Delsarte–Yudin and Cohn–Woo three-point bounds for 20 axes on ℝP⁷ with the Yukawa repulsion exp(−2.5r)/r

N = 20 undirected axes in ℝ⁸ act as classical particles. Two at an angle θ have the distance r = sin θ. The energy E sums exp(−2.5r)/r over all 190 pairs, and E₀ is its minimum.

Bounds are rounded outwards (lower ones down, upper ones up). The percentages that pairs and triples leave or close come from the printed bounds.

Write exp(−2.5r)/r as f(t), with t = cos²θ. The zonal polynomials of ℝP⁷ are P₁ = (8t − 1)/7, P₂ = (40t² − 20t + 1)/21, P₃ = (896t³ − 840t² + 180t − 5)/231, P₄ = (3840t⁴ − 5376t³ + 2240t² − 280t + 5)/429, … By the addition theorem, each structure factor S_k = 1 + (1/10) Σ_pairs P_k(t) is a sum of squares. For h = Σ c_k P_k,
E = 200 c₀ − 10 h(1) + Σ_pairs (f − h) + 10 Σ_(k≥1) c_k S_k,
so E₀ ≥ 200 c₀ − 10 h(1) if h ≤ f and c₁, c₂, … ≥ 0.

Where should h touch f? The uniform moments are ⟨t^j⟩ = 1/8, 3/80, … If S₁ to S_m vanished, a particle's 19 partners would have Σ t^j = 20⟨t^j⟩ − 1 = 3/2, −1/4, … up to j = m. Rule m, the Gauss or Radau quadrature for these sums, puts w partners at each root t of a polynomial. As f's derivatives are nonnegative, its Hermite interpolant there is an h ≤ f. Each has c_k ≥ 0, and proves E₀ ≥ 10 Σ w f. The last column is the rule's own 1 + Σ w P_(m+1)(t), which no real configuration can make negative. All entries are calculated from the unrounded t and w.
m | polynomial | t (w) | f(t) | lower bound | S_(m+1)
1 | 38t − 3 | 3/38 (19) | 0.09459 | 17.9727 | 0.70
At m = 2, the rule has a root outside (0, 1). Rule 1 has S₃ = 1.4, S₄ = 0.75, S₅ = 1.1, S₆ = 0.95, S₇ = 0.99, and nothing negative up to k = 12, so by duality those degrees add nothing.

The tangent at t = 0.08 is, to 6 decimals,
h = 0.094777 + 0.175025(t − 0.08)
= 0.080775 + 0.175025t
= 0.102653 + 0.153147 P₁.
Here f − h = (t − 0.08)² f⁽²⁾(ξ)/2 ≥ 0, h(1) = 0.2558 and E₀ ≥ 17.972.

Rule 1 needs equiangular axes with Σ_z (x·z)(z·y) = (5/2) x·y. Among the 18 triangles on a pair, positive minus negative products of cosines would number (1/2)/√t = 1.7795, so 9.8898 would be positive, which isn't an integer. About one particle, each of its partners would see others at azimuthal cosines 0.219 (×9.89), −0.391 (×8.11), so (from the unrounded values) their structure factors on S⁶ would start 0, 0, 0.93, 0.63, 1.35, 1.39.

For three distinct particles x, y, z let u = x·y, v = x·z, p = y·z − uv and q = (1 − u²)(1 − v²). The zonal polynomials of the azimuths about x become Q₀ = 1, Q₁ = p, Q₂ = (7p² − q)/6, Q₃ = (3p³ − pq)/2, Q₄ = (33p⁴ − 18p²q + q²)/16, Q₅ = (143p⁵ − 110p³q + 15pq²)/48, … Averaged over triples, for i, j of the parity of k, M_k[i, j] = 18⟨u^i v^j Q_k⟩ + ⟨u^(i+j) (1 − u²)^k⟩ is positive semidefinite, by the same addition theorem, and the Gram determinant requires q ≥ p². A semidefinite program adds this up to total degree D, and interval arithmetic verifies its bound (D = 20 lost precision and is left out).
D | moments | nearest shells t (w) with w > 0.06, uncertified | lower bound | seconds
8 | 14 | 0.08 (19) | no gain | 0.2
12 | 33 | 0.08 (19) | no gain | 0.2
16 | 63 | 0.08 (19) | no gain | 1.6

The best of 1000 numerical descents has, numerically, 4 kinds of site (12 + 4 + 3 + 1), with t from 0.024 to 0.144. Its verified energy gives 17.9727 ≤ E₀ ≤ 18.0071. Random positions average 21.466, so the correlation energy (the amount that the upper bound saves) is 3.459. Pairs alone leave 0.99% of the correlation energy. Triples close 0% of that at D = 8, 0% at D = 12 and 0% at D = 16, leaving 0.99%.